Moment hierarchy for the spin-1/2 XXZ model in a field on a modulated simple cubic lattice, J = (1, −0.8, 0.5), Δ = 0.5, h = 1.5

Spins 1/2 with Pauli matrices X, Y, Z sit on an infinite simple cubic lattice with a periodic pattern of couplings. Its 3D cell has six sites (A, B1, B2, C1, C2, D), and B1(0,1,0) is B1 shifted by (0,1,0) cells. Each cell's 18 bonds form three symmetry classes:
class 1, J₁ = 1: A–B1, A–B1(0,1,0), A–B1(−1,1,0), A–B2, A–B2(−1,0,0), A–B2(−1,1,0) (making sheets)
class 2, J₂ = −0.8: B1–C1, B1–C1(1,0,0), B1–C1(1,−1,0), B2–C2(0,0,−1), B2–C2(1,0,−1), B2–C2(0,1,−1) (making sheets)
class 3, J₃ = 0.5: C1–D, C1–D(0,1,0), C1–D(−1,1,0), C2–D, C2–D(1,0,0), C2–D(0,1,0) (making sheets)
H = Σ J (XᵢXⱼ + YᵢYⱼ + Δ ZᵢZⱼ) − h Σ Zᵢ counts each bond once, with Δ = 0.5 and h = 1.5. Bound the ground-state energy per site, e.

Bounds and proved ranges are rounded outwards (lower ends down, upper ends up), and the levels in the term-by-term sum down. Gaps and percentages come from the printed numbers.

Let t₁, t₂, t₃ be the means of ⟨XX + YY⟩ over each class, z₁, z₂, z₃ those of ⟨ZZ⟩ over each class and m(A), m(B), m(C), m(D) those of ⟨Z⟩ over each letter's sites. Then e = t₁ − 0.8 t₂ + 0.5 t₃ + 0.5 z₁ − 0.4 z₂ + 0.25 z₃ − 0.25 m(A) − 0.5 m(B) − 0.5 m(C) − 0.25 m(D). Averaged over spin rotations about z, a bond has ⟨XX⟩ = ⟨YY⟩ = t/2. Let each bond take the field 0.25 |J| from an A site, (5/18)|J| from a B site, (5/13)|J| from a C site and 0.5 |J| from a D site. One bond splits into blocks with ZZ = −1 and 1, with levels −0.5 ± √(2² + (1/36)²), −1/36, 37/36 in class 1; 0.4 ± √(1.6² + (10/117)²), −544/585, 76/585 in class 2; −0.25 ± √(1² + (3/52)²), −5/26, 9/13 in class 3. Term by term, e ≥ −2.5002 − 1.2023 − 1.2517 = −4.9542.

Any state bounds e from above. These repeat a unit along the given cell vectors, perhaps with commuting or disjoint gates on top, so that interval arithmetic can evaluate them on the infinite lattice.
optimized unit | repeated by | e ≤
six unentangled spins | (1,0,0) (0,1,0) (0,0,1) | −2.5400
six spins with 18 commuting gates exp(−iθSᶻSᶻ), one a bond, in local axes | (1,0,0) (0,1,0) (0,0,1) | −2.6890
one 14-site and one 10-site cluster | (2,0,0) (1,0,−1) (1,−2,0) | −2.6394
one 14-site and one 10-site cluster joined by six 4-site gates | (2,−2,0) (1,1,0) (0,0,1) | −2.6813

The matrix ⟨P†Q⟩ over any list of operators is positive semidefinite in every state. A ground state averaged over symmetries keeps its energy, so entries can be equated under translations and 12 point operations, and many vanish or coincide by spin symmetries and time reversal. Optimizing over the remaining entries, or moments, is a semidefinite program, whose dual certificate is verified in interval arithmetic. Lists are centred on A, B1, C1 and D, with 1 included, and reach is the sum of an operator's sites' distances from the centre, in bonds. For example, with A, B1, B2, B1(0,1,0) as sites 0 to 3, the matrix's real part includes
P \ Q | X₀ | X₁ | X₂ | iZ₀Y₂ | iZ₀Y₃
X₀ | 1 | (1/2)t₁ | (1/2)t₁ | (1/2)t₁ | (1/2)t₁
X₁ | (1/2)t₁ | 1 | ⟨X₁X₂⟩ | 0 | 0
X₂ | (1/2)t₁ | ⟨X₁X₂⟩ | 1 | −z₁ | 0
iZ₀Y₂ | (1/2)t₁ | 0 | −z₁ | 1 | ⟨X₁X₂⟩
iZ₀Y₃ | (1/2)t₁ | 0 | 0 | ⟨X₁X₂⟩ | 1

rung | operators added (how many at each centre) | moments | e ≥ | relative gap to −2.6890 | seconds
1 | X, Y, Z to reach 1 (21+21+21+21); H's own bond strings to reach 1 (18+18+18+18) | 66 | −2.9755 | 11% | <0.1
2 | X, Y, Z to reach 2 (75+75+75+75); H's own bond strings to reach 3 (108+108+108+108) | 1081 | −2.9746 | 11% | 2
3 | other Pauli strings on bonds to reach 1 (36+36+36+36) | 1191 | −2.8544 | 6.2% | 3
4 | X, Y, Z to reach 4 (387+387+387+387); other Pauli strings on bonds to reach 3 (216+216+216+216) | 4010 | −2.7874 | 3.7% | 52

Starting from rung 3's −2.8544, each group of operators is either dropped or extended by one shell, and the extensions' gains were used to choose rung 4:
operators | e ≥ if dropped | next reach (how many) | moments | e ≥ if extended
X, Y, Z | −2.9780 | 3 (189+189+189+189) | 1829 | −2.8188
H's own bond strings | −2.8576 | not run | – | –
other Pauli strings on bonds | −2.9746 | 3 (216+216+216+216) | 2144 | −2.8124
Dropping X, Y, Z costs most, 0.1236 or 75% of that rung's gap. Of the extensions that were run, that of other Pauli strings on bonds gains most, 0.042 or 25% of that rung's gap.

Rung 4 raises the −4.9542 found by hand to −2.7874, with a separate certificate that isn't printed. So −2.7874 ≤ e ≤ −2.6890, which is 0.1490 to 0.2474 below the unentangled state's −2.5400. Minimizing and maximizing a mean under rung 3 and e ≤ −2.6890 bounds it too.
symmetry-averaged mean | rung 4, uncertified | best trial state | proved range
t₁ | −1.044 | −1.010 | −1.147 to −0.794
t₂ | 0.875 | 0.846 | 0.435 to 1.159
t₃ | −0.975 | −0.937 | not run
z₁ | −0.150 | −0.121 | not run
z₂ | 0.081 | 0.100 | not run
z₃ | −0.045 | 0.009 | not run
m(A) | 0.043 | 0.029 | not run
m(B) | 0.331 | 0.330 | not run
m(C) | 0.405 | 0.403 | not run
m(D) | 0.235 | 0.247 | −0.586 to 0.853
XX on A–C1 (2 steps) | −0.448 | not run | −0.613 to −0.154
XX on A–A(1,0,0) (2 steps) | 0.464 | not run | 0.102 to 0.722
XX on A–B1(1,0,0) (3 steps) | −0.443 | not run | −0.751 to 0.039
XX on A–D(0,1,0) (3 steps) | 0.446 | not run | not run
XX on A–C2 (4 steps) | −0.421 | not run | not run

At other values of h, rung 3 and a state with commuting gates, its repeating unit and angles chosen afresh for each row, give these bounds, beside some of the rung's uncertified means:
h | e ≥ | e ≤ | relative gap | m(A) | m(B) | m(C) | m(D) | XX on A–C1
0 | −2.6419 | −2.4694 | 7.0% | 0.00 | 0.00 | 0.00 | 0.00 | −0.50
0.5 | −2.6652 | −2.4940 | 6.9% | 0.02 | 0.10 | 0.14 | 0.06 | −0.50
1 | −2.7361 | −2.5675 | 6.6% | 0.03 | 0.21 | 0.27 | 0.14 | −0.49
2 | −3.0172 | −2.8574 | 5.6% | 0.07 | 0.41 | 0.50 | 0.31 | −0.45
2.5 | −3.2221 | −3.0719 | 4.9% | 0.10 | 0.50 | 0.60 | 0.43 | −0.42
3.5 | −3.7637 | −3.6348 | 3.5% | 0.17 | 0.64 | 0.78 | 0.71 | −0.34